Order of two Bloch levels at M in a tetragonal lattice with space group P4/mmm

A particle in the infinite continuum has H = −∇² + V, with

V = 0.2 C₁ + 0.2 C₂ − 0.3 C₃
C₁ = cos x + cos y
C₂ = cos z
C₃ = cos x cos y cos z

The coordinates are the phases bᵢ·r of the cell's reciprocal basis, so ∇² = ∂x² + ∂y² + 1.5∂z², with energies in units of ħ²b₁²/2m. Reciprocal vectors G = (h, j, l) have integer entries, and |G|² = h² + j² + 1.5l².

At Bloch vector k = (1/2, 1/2, 0), sector A is even under (x, y, z) → (−x, y, z), (−y, −x, z) and (x, y, −z). Sector B is even under (−x, y, z) and (x, y, −z), and odd under (x, −y, z). Bound their lowest levels, E_A and E_B, and Δ = E_B − E_A.

Bounds are rounded outwards (lower ones down, upper ones up). Percentages and bounds on Δ come from the printed numbers.

Term by term V ≥ −(0.2×2 + 0.2×1 + 0.3×1) = −0.9, and subdividing the cell proves V ≥ v = −0.501.

Sector A has symmetrized waves of kinetic energy 0.5, 2, 2.5, …, of which nine are needed.

function | kinetic energy t | mean square
f₁ = cos(x/2) cos(y/2) | 0.5 | 1/4
f₂ = cos(x/2) cos(y/2) cos z | 2 | 1/8
f₃ = cos(3x/2) cos(y/2) + cos(x/2) cos(3y/2) | 2.5 | 1/2
f₄ = cos(3x/2) cos(y/2) cos z + cos(x/2) cos(3y/2) cos z | 4 | 1/4
f₅ = cos(3x/2) cos(3y/2) | 4.5 | 1/4
f₆ = cos(3x/2) cos(3y/2) cos z | 6 | 1/8
f₇ = cos(5x/2) cos(y/2) + cos(x/2) cos(5y/2) | 6.5 | 1/2
f₈ = cos(5x/2) cos(y/2) cos z + cos(x/2) cos(5y/2) cos z | 8 | 1/4
f₉ = cos(5x/2) cos(3y/2) cos z + cos(3x/2) cos(5y/2) cos z | 10 | 1/4

C₁f₁ = f₁ + (1/2) f₃
C₂f₁ = f₂
C₃f₁ = (1/4) f₂ + (1/4) f₄ + (1/4) f₆
Vf₁ = 0.2 f₁ + 0.125 f₂ + 0.1 f₃ − 0.075 f₄ − 0.075 f₆
C₁f₃ = f₁ + (1/2) f₃ + f₅ + (1/2) f₇
C₂f₃ = f₄
C₃f₃ = (1/2) f₂ + (1/4) f₄ + (1/4) f₈ + (1/4) f₉
Vf₃ = 0.2 f₁ − 0.15 f₂ + 0.1 f₃ + 0.125 f₄ + 0.2 f₅ + 0.1 f₇ − 0.075 f₈ − 0.075 f₉

So f₁ has energy θ = 0.5 + 0.2 = 0.7, and squared couplings (after normalization) w₂ = 0.125²/2 = 0.0078125, w₃ = 0.1²×2 = 0.02, w₄ = 0.075² = 0.005625 and w₆ = 0.075²/2 = 0.0028125. Orthogonal to f₁ and f₃, H ≥ t + v ≥ 2 − 0.501 = 1.499. So E = 0.6758 is a lower bound if the Schur complement of H − E on f₁ and f₃ is nonnegative. Each other function lowers that by at most the product of its couplings over t + v − E, which leaves 1/4 × [[a, b], [b, c]], with
a = 0.0242 − 0.0078125/0.8232 − 0.005625/2.8232 − 0.0028125/4.8232 ≥ 0.01213
c = 3.8484 − 0.01125/0.8232 − 0.015625/2.8232 − 0.04/3.3232 − 0.02/5.3232 − 0.005625/6.8232 − 0.005625/8.8232 ≥ 3.81194
|b| = |0.2 + 0.009375/0.8232 + 0.009375/2.8232| ≤ 0.21471
As a > 0 and ac ≥ b², E_A ≥ 0.6758. From above, f₁ + u f₃ has energy (0.7 + 0.4 u + 5.2 u²)/(1 + 2 u²), and u = −0.052 gives E_A ≤ 0.6896.

Sector B starts at t = 0.5, 2, 2.5, …, of which twelve are needed.

function | t | mean square
g₁ = cos(x/2) sin(y/2) | 0.5 | 1/4
g₂ = cos(x/2) sin(y/2) cos z | 2 | 1/8
g₃ = cos(3x/2) sin(y/2) | 2.5 | 1/4
g₄ = cos(x/2) sin(3y/2) | 2.5 | 1/4
g₅ = cos(3x/2) sin(y/2) cos z | 4 | 1/8
g₆ = cos(x/2) sin(3y/2) cos z | 4 | 1/8
g₇ = cos(3x/2) sin(3y/2) | 4.5 | 1/4
g₈ = cos(3x/2) sin(3y/2) cos z | 6 | 1/8
g₉ = cos(x/2) sin(y/2) cos 2z | 6.5 | 1/8
g₁₀ = cos(3x/2) sin(y/2) cos 2z | 8.5 | 1/8
g₁₁ = cos(x/2) sin(3y/2) cos 2z | 8.5 | 1/8
g₁₂ = cos(3x/2) sin(3y/2) cos 2z | 10.5 | 1/8

C₁g₁ = (1/2) g₃ + (1/2) g₄
C₂g₁ = g₂
C₃g₁ = −(1/4) g₂ − (1/4) g₅ + (1/4) g₆ + (1/4) g₈
Vg₁ = 0.275 g₂ + 0.1 g₃ + 0.1 g₄ + 0.075 g₅ − 0.075 g₆ − 0.075 g₈
C₁g₂ = (1/2) g₅ + (1/2) g₆
C₂g₂ = (1/2) g₁ + (1/2) g₉
C₃g₂ = −(1/8) g₁ − (1/8) g₃ + (1/8) g₄ + (1/8) g₇ − (1/8) g₉ − (1/8) g₁₀ + (1/8) g₁₁ + (1/8) g₁₂
Vg₂ = 0.1375 g₁ + 0.0375 g₃ − 0.0375 g₄ + 0.1 g₅ + 0.1 g₆ − 0.0375 g₇ + 0.1375 g₉ + 0.0375 g₁₀ − 0.0375 g₁₁ − 0.0375 g₁₂

Here θ = 0.5, and w₂ = 0.275²/2 = 0.0378125, w₃ = 0.1² = 0.01, w₄ = 0.1² = 0.01, w₅ = 0.075²/2 = 0.0028125, w₆ = 0.075²/2 = 0.0028125 and w₈ = 0.075²/2 = 0.0028125. Keeping g₁ and g₂, with E = 0.4597 below 2.5 − 0.501:
a = 0.0403 − 0.02/1.5393 − 0.005625/3.0393 − 0.0028125/5.0393 ≥ 0.02489
c = 0.77015 − 0.0028125/1.5393 − 0.01/3.0393 − (9/6400)/3.5393 − (121/12800)/5.5393 − (9/6400)/7.5393 − (9/12800)/9.5393 ≥ 0.76266
b = 0.1375
As a > 0 and ac ≥ b², E_B ≥ 0.4597. From above, g₁ + u g₂ has energy (0.5 + 0.275 u + u²)/(1 + 0.5 u²), and u = −0.18 gives E_B ≤ 0.4753.

So far −0.2299 ≤ Δ ≤ −0.2005, which already puts B lower. Now let P project on a sector's n functions of least kinetic energy, listed above or not. Ritz's upper bound ignores the rest. Schur's lower bound keeps the couplings to them, but lowers V to −0.501 among them. Aronszajn's lowers W = V + 0.501 ≥ 0 to WP(PWP)⁻¹PW, and also bounds the second level, which Temple's inequality needs.

sector | n | Ritz (upper) | Schur | Aronszajn | Temple | (upper − best lower)/splitting | time
A | 1 | 0.700 | 0.672 | 0.673 | 0.655 | 12% | 5 ms
A | 3 | 0.6838 | 0.6802 | 0.6803 | 0.6763 | 1.6% | 5 ms
A | 8 | 0.680866 | 0.680849 | 0.680849 | 0.680786 | 0.0078% | 5 ms
A | 19 | 0.68085092 | 0.68085082 | 0.68085082 | 0.68085006 | 4.6×10⁻⁵% | 6 ms
B | 1 | 0.500 | 0.448 | 0.453 | 0.439 | 22% | 5 ms
B | 4 | 0.4656 | 0.4628 | 0.4629 | 0.4594 | 1.2% | 5 ms
B | 11 | 0.463261 | 0.463237 | 0.463237 | 0.463138 | 0.011% | 4 ms
B | 25 | 0.46323853 | 0.46323843 | 0.46323843 | 0.46323766 | 4.6×10⁻⁵% | 8 ms

Hence −0.21761249 ≤ Δ ≤ −0.21761229, and B is lower. Among all the levels at this k (uncertified), E_A is band 4 and E_B is shared by bands 2 and 3.

First-order perturbation theory gives Δ = −0.2. Second order gives 0.7 − 0.0078125/1.5 − 0.02/2 − 0.005625/3.5 − 0.0028125/5.5 ≈ 0.68267 for A, which is provably too high, by about 0.84% of |Δ|. For B it gives 0.5 − 0.0378125/1.5 − 0.02/2 − 0.005625/3.5 − 0.0028125/5.5 ≈ 0.46267, which is provably too low, by about 0.26% of |Δ|.

Against E_B ≈ 0.46323844 (from a more precise calculation), at n = 11 the Ritz value, 0.46326070, is 0.00002226 too high and the Schur bound, 0.46323700, is 0.00000144 too low. The omitted part of the state has mean kinetic energy 8.8 and mean potential −0.003 (uncertified), where the bound assumes −0.501. Giving every omitted function the least of their kinetic energies, 8, makes the Schur bound 0.46323395, which multiplies its error by 3.1. Using the floor −0.9 instead makes the Schur bound 0.46323573, which multiplies its error by 1.9.